BeB⁸⁺ at a bond length of 1: bounding the electron's mean position along the axis from both sides by a moment bootstrap

An electron moves around two fixed nuclei on the z axis: A, of charge 5, at z = −0.5, and B, of charge 4, at z = 0.5. The boron nucleus is A, not B. The electron's distances are a from A and b from B. E is the ground-state energy. In atomic units, without the constant Coulomb energy between A and B,
  H = −∇²/2 + V, with V = −5/a − 4/b.
Take it as known from a trial state that E ≤ −16.6125. The trial state's other means are not bounds, however. The task is to bound the electron's mean position along the axis in the exact state, without a basis set.

Use the prolate spheroidal coordinates λ = a + b and μ = a − b, and let p = λ² − μ², so that λ ≥ 1, −1 ≤ μ ≤ 1 and V = 2μ/p − 18λ/p. The lowest state is unique and has no nodes, so it is a function of λ and μ. With Δ = ∇²,
  |∇λ|² = 4(λ² − 1)/p, |∇μ|² = 4(1 − μ²)/p, ∇λ·∇μ = 0, Δλ = 8λ/p, Δμ = −8μ/p.
The quantity to bound is the mean of O = λμ/2. In the trial state, which comes from a large variational calculation, this mean is about −0.45 (computed).

Let ψ be the lowest state, ⟨X⟩ the mean of X with weight |ψ|², and g = ∇ ln ψ. For any function f, ⟨f(H − E)⟩ = 0, which after integrating by parts reads
  ⟨f|g|²/2 + f(V − E) − Δf/4⟩ = 0.
For any vector field Y, integrating by parts gives
  ⟨Y·g + div Y/2⟩ = 0,
where div(h∇v) = ∇h·∇v + hΔv. Here Y and ∇f must stay bounded near the charges, have no jumps, and grow at most like a power, so that no boundary term is left. The bootstrap keeps a few of these identities, forgets that they come from a wave function, and allows any probability distribution of the configuration and of g that satisfies them. The bound is the most extreme mean of any allowed distribution. An identity that this distribution already satisfies can't improve it alone. One that it violates may not either, if other distributions tie with it. To prove a bound, add the identities with multipliers, so that f and Y become sums. Completing the square in g gives
  ⟨f(V − E) − Δf/4 + div Y/2 − |Y|²/(2f)⟩ ≤ 0, provided that f ≥ 0.
As f ≥ 0, this stays true with E raised to −16.6125. Call the function in these brackets U. Then if O + U ≥ C everywhere, ⟨O⟩ ≥ C, and if O − U ≤ C everywhere, ⟨O⟩ ≤ C. “Proved” means that this was verified rigorously for all configurations by Bernstein subdivision. Proved bounds are rounded outwards. Limits are for ε → 0⁺, and a vanishing probability can still add to a mean that is large there. The distributions are rounded, so they meet even the kept identities only to within about 3% of their terms.

Each round scans a list of 26 simple identities for single additions, taking each f with its matching Y. It also looks for groups, by adding all the identities up to some degree and, if they gain, dropping the least useful in turn. It sets aside additions that gain too little, are numerically doubtful, or would bring more than 6 new identities or 14 in all. Of the rest it keeps the one with the largest estimate of ln(old gap/new gap)/(n + 1), even if another has a better bound. Here n is the number of identities added, and the gap is to the trial state's mean of O. Any other additions shown are picked afterwards, and only if their bounds are worse and don't nearly tie. The tests on the distributions also come afterwards, and play no part in the choice.

First the lower bound. Start with (1) and (2):
  (1) f = 1: ⟨|g|²⟩/2 + 2⟨μ/p⟩ − 18⟨λ/p⟩ − E = 0.
  (2) Y = ∇λ: ⟨∇λ·g⟩ + 4⟨λ/p⟩ = 0.
No bound is found with these alone, so the search first adds (3) and (4):
  (3) Y = μ∇μ: ⟨μ∇μ·g⟩ + 2⟨1/p⟩ − 6⟨μ²/p⟩ = 0.
  (4) f = λ: ⟨λ|g|²⟩/2 − 2⟨λ/p⟩ − 18⟨λ²/p⟩ + 2⟨λμ/p⟩ − E⟨λ⟩ = 0.
With f = 0.031λ − 0.006 and Y = 0.08∇λ − 0.11μ∇μ, ⟨O⟩ ≥ −0.7 is proved.
The allowed distribution with the smallest ⟨O⟩ is about this one (computed), which no wave function has:
  probability 0.52 at λ = 1.115, μ = −0.83 (0.14 from A), with g = −2.8∇λ − 3.2∇μ
  probability 0.48 at λ = 1.77, μ = −1 (on the axis, 0.39 from A), with g = −1.64∇λ − 2.25∇μ
  probability 0.052ε at λ = 1/ε + 1, μ = −1 (far away, on the axis, on the side of A), with g = 0

Round 1. Some of the candidate identities, tested on this distribution with E = −16.6125:
  (5) Y = ∇μ: ⟨∇μ·g⟩ − 4⟨μ/p⟩ = 0.
    Here the left side is −3.74 + 4.01 ≈ 0.27.
  (6) f = μ: ⟨μ|g|²⟩/2 + 2⟨μ/p⟩ − 18⟨λμ/p⟩ + 2⟨μ²/p⟩ − E⟨μ⟩ = 0.
    Here the left side is −10.5 − 2.0 + 22.8 + 1.7 − 15.1 ≈ −3.1.
  (7) Y = μ∇λ: ⟨μ∇λ·g⟩ + 4⟨λμ/p⟩ = 0.
    Here the left side is 5.27 − 5.07 ≈ 0.20.
  (8) Y = λ∇μ: ⟨λ∇μ·g⟩ − 4⟨λμ/p⟩ = 0.
    Here the left side is −4.17 + 5.07 ≈ 0.90.
  (9) Y = λ∇λ: ⟨λ∇λ·g⟩ + 6⟨λ²/p⟩ − 2⟨1/p⟩ = 0.
    Here the left side is −8.4 + 11.2 − 2.3 ≈ 0.5.
Adding identities to those kept so far would give (computed):
  (5): ⟨O⟩ ≥ −0.668
  (6) and (7): ⟨O⟩ ≥ −0.654
  (6), (7), (8) and (9): ⟨O⟩ ≥ −0.500
Keep (6), (7), (8) and (9). Leaving one of them out would give, for example (computed):
  (6), (7) and (8) alone: ⟨O⟩ ≥ −0.558
  (6), (7) and (9) alone: ⟨O⟩ ≥ −0.639
With f = 0.0589 + 0.0861λ − 0.141μ and Y = (0.227 + 0.2λ − 0.34μ)∇λ + (0.27λ − 0.366μ)∇μ, ⟨O⟩ ≥ −0.502 is proved.
The allowed distribution with the smallest ⟨O⟩ is about this one (computed), which no wave function has:
  probability 0.61 at λ = 1.216, μ = −0.81 (0.20 from A), with g = −2.68∇λ − 2.25∇μ
  probability 0.33 at λ = 1.203, μ = −0.82 (0.19 from A), with g = −2.68∇λ − 2.25∇μ
  probability 0.057 at λ = 1.073, μ = 0.94 (0.067 from B), with g = −6.51∇λ + 2.9∇μ
  probability 0.003 at λ = 1.03, μ = −1 (on the axis, 0.015 from A), with g = −2.68∇λ − 2.23∇μ
  probability 0.12ε at λ = 1/ε + 1, μ = −1 (far away, on the axis, on the side of A), with g = −2.32∇λ − 3.14∇μ

Round 2. Some of the candidate identities, tested on this distribution with E = −16.6125:
  (10) f = λμ: ⟨λμ|g|²⟩/2 + 2⟨λμ²/p⟩ − 18⟨λ²μ/p⟩ − E⟨λμ⟩ = 0.
    Here the left side is −9.8 + 2.4 + 21.9 − 16.5 ≈ −2.0.
  (11) Y = λμ∇λ: ⟨λμ∇λ·g⟩ + 6⟨λ²μ/p⟩ − 2⟨μ/p⟩ = 0.
    Here the left side is 6.06 − 7.29 + 1.60 ≈ 0.37.
  (12) Y = λ²∇μ: ⟨λ²∇μ·g⟩ − 4⟨λ²μ/p⟩ = 0.
    Here the left side is −4.88 + 4.86 ≈ −0.02.
  (5) as above.
    Here the left side is −3.26 + 3.20 ≈ −0.06.
  (13) Y = μ²∇λ: ⟨μ²∇λ·g⟩ + 4⟨λμ²/p⟩ = 0.
    Here the left side is −4.64 + 4.76 ≈ 0.12.
Adding identities to those kept so far would give (computed):
  (10) and (11): ⟨O⟩ ≥ −0.473
  (12): ⟨O⟩ ≥ −0.499
  (5): no gain (meaning under about 1% of what is left to gain)
  (13): no gain
Keep (10) and (11). Leaving one of them out would give, for example (computed):
  (11) alone: ⟨O⟩ ≥ −0.492
  (10) alone: ⟨O⟩ ≥ −0.483
With f = 0.0637 + 0.057λ − 0.0767μ − 0.038λμ and Y = (0.1915 + 0.156λ − 0.22μ − 0.07λμ)∇λ + (0.24λ − 0.292μ)∇μ, ⟨O⟩ ≥ −0.475 is proved.

Round 3. Some of the candidate identities:
  (14) f = λ²: ⟨λ²|g|²⟩/2 + 2⟨1/p⟩ − 6⟨λ²/p⟩ − 18⟨λ³/p⟩ + 2⟨λ²μ/p⟩ − E⟨λ²⟩ = 0.
Adding identities to those kept so far would give (computed):
  (5): ⟨O⟩ ≥ −0.4703
  (5), (12) and (14): ⟨O⟩ ≥ −0.4614
  (12): ⟨O⟩ ≥ −0.4712
Keep (5), (12) and (14). Leaving one of them out would give, for example (computed):
  (5) and (12) alone: ⟨O⟩ ≥ −0.4703
  (5) and (14) alone: ⟨O⟩ ≥ −0.4674
With f = 0.14136 + 0.0297λ − 0.1365μ + 0.004λ² − 0.027λμ and Y = (0.4 + 0.094λ − 0.3μ − 0.09λμ)∇λ + (0.3 − 0.06λ − 0.431μ + 0.09λ²)∇μ, ⟨O⟩ ≥ −0.462 is proved.
One more round was tried, but did not end in a better proved bound.

Now the upper bound. Start with (1) and (2).
No bound is found with these alone, so the search first adds (3) and (4).
With f = 0.196 + 0.05λ and Y = 0.7∇λ − 0.6μ∇μ, ⟨O⟩ ≤ 0.37 is proved.
The allowed distribution with the largest ⟨O⟩ is left out, because once rounded it would make an addition that gains look useless.

Round 1. Adding identities to those kept so far would give (computed):
  (9): ⟨O⟩ ≤ 0.31
  (6): ⟨O⟩ ≤ 0.07
  (5): no gain
Keep (6). With f = 0.17 + 0.031λ + 0.03μ and Y = 0.55∇λ − 0.47μ∇μ, ⟨O⟩ ≤ 0.09 is proved.
The allowed distribution with the largest ⟨O⟩ is about this one (computed), which no wave function has:
  probability 0.54 at λ = 1.192, μ = −0.81 (0.19 from A), with g = −3.01∇λ − 2.08∇μ
  probability 0.46 at λ = 1.227, μ = 0.83 (0.20 from B), with g = −2.36∇λ + 1.67∇μ
  probability 0.18ε at λ = 1/ε + 1, μ = 1 (far away, on the axis, on the side of B), with g = 0

Round 2. Some of the candidate identities, tested on this distribution with E = −16.6125:
  (15) f = λμ²: ⟨λμ²|g|²⟩/2 − 2⟨λ/p⟩ + 4⟨λμ²/p⟩ − 18⟨λ²μ²/p⟩ + 2⟨λμ³/p⟩ − E⟨λμ²⟩ = 0.
    Here the left side is 9.4 − 3.1 + 4.1 − 22.4 − 0.1 + 16.5 ≈ 4.4.
  (16) Y = λμ²∇λ: ⟨λμ²∇λ·g⟩ + 6⟨λ²μ²/p⟩ − 2⟨μ²/p⟩ = 0.
    Here the left side is −5.07 + 7.45 − 1.70 ≈ 0.68.
  (5) as above.
    Here the left side is −0.850 + 0.418 ≈ −0.432.
  (14) as above.
    Here the left side tends to +∞.
  (17) Y = λ²∇λ: ⟨λ²∇λ·g⟩ + 8⟨λ³/p⟩ − 4⟨λ/p⟩ = 0.
    Here the left side is −9.1 + 19.3 − 6.1 ≈ 4.1.
  (7) as above.
    Here the left side is 0.667 − 0.432 ≈ 0.235.
  (18) Y = μ²∇μ: ⟨μ²∇μ·g⟩ + 4⟨μ/p⟩ − 8⟨μ³/p⟩ = 0.
    Here the left side is −0.519 − 0.418 + 0.425 ≈ −0.512.
Adding identities to those kept so far would give (computed):
  (15) and (16): ⟨O⟩ ≤ −0.18
  (5): no gain
  (14) and (17): ⟨O⟩ ≤ −0.02
  (7): no gain
  (18): no gain
Keep (15) and (16). Leaving one of them out would give, for example (computed):
  (15) alone: ⟨O⟩ ≤ −0.03
  (16) alone: ⟨O⟩ ≤ 0.05
With f = 0.162 + 0.007λ + 0.036μ + 0.08λμ² and Y = (0.44 + 0.2λμ²)∇λ − 0.45μ∇μ, ⟨O⟩ ≤ −0.16 is proved.
The allowed distribution with the largest ⟨O⟩ is about this one (computed), which no wave function has:
  probability 0.489 at λ = 1.16, μ = −0.72 (0.22 from A), with g = −2.91∇λ − 1.68∇μ
  probability 0.26 at λ = 1.42, μ = 0.4 (0.51 from B), with g = −2.37∇λ + 0.88∇μ
  probability 0.17 at λ = 1.27, μ = −1 (on the axis, 0.14 from A), with g = −2.93∇λ − 1.9∇μ
  probability 0.081 at λ = 1, μ = 0.76 (between A and B, 0.12 from B), with g = −2.29∇λ + 1.41∇μ
  probability 0.081ε at λ = 1/ε + 1, μ = 0.74 (far away, on the side of B), with g = −2.16∇λ

Round 3. Some of the candidate identities, tested on this distribution with E = −16.6125:
  (5) as above.
    Here the left side is −1.04 + 2.00 ≈ 0.96.
  (8) as above.
    Here the left side is −1.17 + 2.48 ≈ 1.31.
  (18) as above.
    Here the left side is −0.66 − 2.00 + 3.24 ≈ 0.58.
  (10) as above.
    Here the left side is −6.1 + 1.7 + 13.7 − 5.9 ≈ 3.4.
  (11) as above.
    Here the left side is 3.23 − 4.57 + 1.00 ≈ −0.34.
  (14) as above.
    Here the left side tends to +∞.
  (9) as above.
    Here the left side is −7.9 + 10.3 − 2.4 ≈ 0.0.
Adding identities to those kept so far would give (computed):
  (9): no gain
  (5): ⟨O⟩ ≤ −0.188
  (5), (8), (10), (11), (14) and (18): ⟨O⟩ ≤ −0.328
Keep (5), (8), (10), (11), (14) and (18). Leaving one of them out would give, for example (computed):
  (5), (8), (10), (11) and (18) alone: ⟨O⟩ ≤ −0.266
  (5), (8), (10), (14) and (18) alone: ⟨O⟩ ≤ −0.274
With f = 0.245 − 0.033λ − 0.005μ + 0.009λ² + 0.11λμ + 0.051λμ² and Y = (0.547 + 0.26λμ + 0.144λμ²)∇λ + (0.32 − 0.2λ − 0.47μ − 0.22μ²)∇μ, ⟨O⟩ ≤ −0.323 is proved.

Round 4. Some of the candidate identities:
  (19) Y = μ³∇μ: ⟨μ³∇μ·g⟩ + 6⟨μ²/p⟩ − 10⟨μ⁴/p⟩ = 0.
Adding identities to those kept so far would give (computed):
  (19): ⟨O⟩ ≤ −0.358
  (9): ⟨O⟩ ≤ −0.333
  (13): no gain
  (7): ⟨O⟩ ≤ −0.337
Keep (19). With f = 0.4092 − 0.044λ − 0.047μ + 0.014λ² + 0.26λμ + 0.177λμ² and Y = (0.989 + 0.65λμ + 0.51λμ²)∇λ + (0.91 − 0.43λ − 0.57μ − 0.7μ² − 0.4μ³)∇μ, ⟨O⟩ ≤ −0.354 is proved.

Together, −0.462 ≤ ⟨O⟩ ≤ −0.354.